Free energy of the Ising ferromagnet on the dual martini lattice with two types of bond

The infinite dual martini lattice has sites A and B in each cell (x,y). With a bare letter meaning cell 0, the bonds of type 1 are the translates of A–A(1,0), A–A(0,1), A–B, A–B(−1,0) and A–B(0,−1); those of type 2 are the translates of A–A(1,−1). Each site has a spin + or −, and δᵢⱼ is 1 for equal spins and 0 otherwise. The Boltzmann weight has a factor (5/4)^δᵢⱼ for each bond of type 1 and (5/3)^δᵢⱼ for each bond of type 2. Up to a shift of the energy's zero, that is H = −ΣJσᵢσⱼ with βJ₁ = 0.112 and βJ₂ = 0.255. Z sums these weights on a box of N sites with free boundaries. Bound p = lim (ln Z)/N, which is −βf per site.

Bounds are rounded outwards (lower ones down, upper ones up). Gaps and percentages come from the printed numbers.

Give the states +, − independent probabilities (5/7, 2/7) on A; (4/7, 3/7) on B. By Gibbs–Bogoliubov, p is at least any state's entropy plus its mean log weight, here 0.6406 + (68/49) ln(5/4) + (29/98) ln(5/3), so p ≥ 1.1014.

Order the sites by y, then x, then letter, and write the weight as a product of one factor W per site, which depends on that site and on a few earlier ones, its shield. Summing over the last site turns its W into a number R(shield), and so on backwards, so each site multiplies Z by between min R and max R. Moving a positive factor from some sites in one W to their translates in another leaves p unchanged, and can make R more even. Each site is numbered 0, and its shield 1, 2, … is the first k of its list, but always includes those before the semicolon, with which it interacts.
A: B(−1,0), A(−1,0), A(1,−1), B(0,−1), A(0,−1); A(2,−1), B(1,−1), A(3,−1), A(−2,0), B(−2,0), B(2,−1), A(4,−1)
B: A; A(2,−1), A(1,−1), B(1,−1), A(3,−1), A(−1,0), B(2,−1), B(−1,0), A(4,−1), A(−2,0), B(3,−1), B(−2,0)
Shield states are listed up to reversing all spins.

With nothing moved, only the sites that interact with site 0 matter.
A: W = (5/4)^(δ₀₁ + δ₀₂ + δ₀₄ + δ₀₅) · (5/3)^δ₀₃, so R(+++++) = 3125/768 + 1 = 3893/768, R(++++−) = R(+++−+) = R(+−+++) = R(+−−−−) = 625/192 + 5/4 = 865/192, R(++−++) = 625/256 + 5/3 = 3155/768, R(++−+−) = R(++−−+) = R(+−+−−) = R(+−−++) = 125/64 + 25/12 = 775/192, and otherwise R = 25/6.
B: W = (5/4)^δ₀₁, and R = 5/4 + 1 = 9/4 always.
Hence 775/192 × 9/4 ≤ e^(2p) ≤ 3893/768 × 9/4, and 1.103 ≤ p ≤ 1.218.

At k = 1, move factors from 2,5 of A to 0,3 of A; 3,5 of A to 0,2 of A and 4,5 of A to 0,1 of B.
A: W = (5/4)^(δ₀₁ + δ₀₂ + δ₀₄ + δ₀₅) · (5/3)^δ₀₃ · (26/25)^(δ₀₃ − δ₂₅) · (15/14)^(δ₀₂ − δ₃₅) · (29/30)^δ₄₅, so R(+++++) = 4.801, R(++++−) = 3.627 + 1.250 = 4.877, R(+++−+) = 4.377, R(+++−−) = 4.315, R(++−++) = 4.042, R(++−+−) = 3.975, R(++−−+) = 4.095, R(++−−−) = 1.510 + 2.444 = 3.954, R(+−+++) = 4.263, R(+−++−) = 4.214, R(+−+−+) = 4.090, R(+−+−−) = 3.959, R(+−−++) = 4.132, R(+−−+−) = 4.006, R(+−−−+) = 4.464, R(+−−−−) = 4.231.
B: W = (5/4)^δ₀₁ · (30/29)^δ₀₁, and R = 75/58 + 1 = 133/58 always.
Hence, rounding outwards, 3.953 × 133/58 ≤ e^(2p) ≤ 4.878 × 133/58, and 1.102 ≤ p ≤ 1.208.

At k = 2, move factors from 2,5 of A to 0,3 of A; 3,4 of A to 0,1 of A; 3,5 of A to 0,2 of A; 1,2 of A to 0,1 of B and 1,3 of A to 0,2 of B.
A: W = (5/4)^(δ₀₁ + δ₀₂ + δ₀₄ + δ₀₅) · (5/3)^δ₀₃ · (32/31)^(δ₀₃ − δ₂₅) · (29/28)^(δ₀₁ − δ₃₄) · (18/17)^(δ₀₂ − δ₁₂ − δ₃₅) · (11/12)^δ₁₃, so R(+++++) = 4.287, R(++++−) = 4.125, R(+++−+) = 3.909, R(+++−−) = 3.905, R(++−++) = 4.024, R(++−+−) = 3.829, R(++−−+) = 3.792, R(++−−−) = 1.476 + 2.315 = 3.791, R(+−+++) = 4.015, R(+−++−) = 3.806, R(+−+−+) = 3.843, R(+−+−−) = 3.814, R(+−−++) = 4.300, R(+−−+−) = 4.085, R(+−−−+) = 1.563 + 2.748 = 4.311, R(+−−−−) = 4.287.
B: W = (5/4)^δ₀₁ · (18/17)^δ₀₁ · (12/11)^δ₀₂, so R(++) = 270/187 + 1 = 457/187, R(+−) = 45/34 + 12/11 = 903/374.
Hence, rounding outwards, 3.790 × 903/374 ≤ e^(2p) ≤ 4.311 × 457/187, and 1.106 ≤ p ≤ 1.178.

Next, arbitrary moved factors are optimized for each side separately, the lower one by a local search. The upper bound is then the Markov entropy decomposition, which replaces the entropy per site by that of a site given its shield. Gaps are relative to Δ = p − 1.0998, the gain over uniformly random states, which is 0.0403 at the midpoint of the best bounds.
k | shield states | p ≥ | p ≤ | gap/Δ | time
1 | 17 | 1.110 | 1.167 | 141% | 0.1 s
2 | 18 | 1.113 | 1.167 | 134% | 0.1 s
3 | 20 | 1.117 | 1.166 | 122% | 0.1 s
4 | 24 | 1.121 | 1.160 | 97% | 0.1 s
6 | 64 | 1.131 | 1.152 | 52% | 0.2 s
8 | 256 | 1.1356 | 1.1444 | 22% | 0.3 s
10 | 1,024 | 1.1380 | 1.1420 | 9.9% | 3 s
12 | 4,096 | 1.1390 | 1.1411 | 5.2% | 9 s

The Bethe approximation, 1.1314, lies 19% of Δ below the best lower bound. At k = 8, the upper bound is 1.218 with nothing moved, no better with one-site factors, 1.1459 with pairs, no better with triples and 1.1444 with four-site factors, as with all factors.

The local distribution that attains the k = 12 upper bound has, uncertified, ⟨δᵢⱼ⟩ = 0.599 on type 1 and ⟨δᵢⱼ⟩ = 0.664 on type 2, against 0.555 and 0.592 in the product state. With the weight (5/3)^(δᵢⱼ) changed to w^(δᵢⱼ), w = 25/18 gives p ≤ 1.0828 and w = 2 gives p ≤ 1.2039. As p is convex in ln w, with slope (1/2)⟨δᵢⱼ⟩ on type 2, chords to p ≥ 1.1390 prove 0.616 ≤ ⟨δᵢⱼ⟩ ≤ 0.712, averaged over bonds of type 2.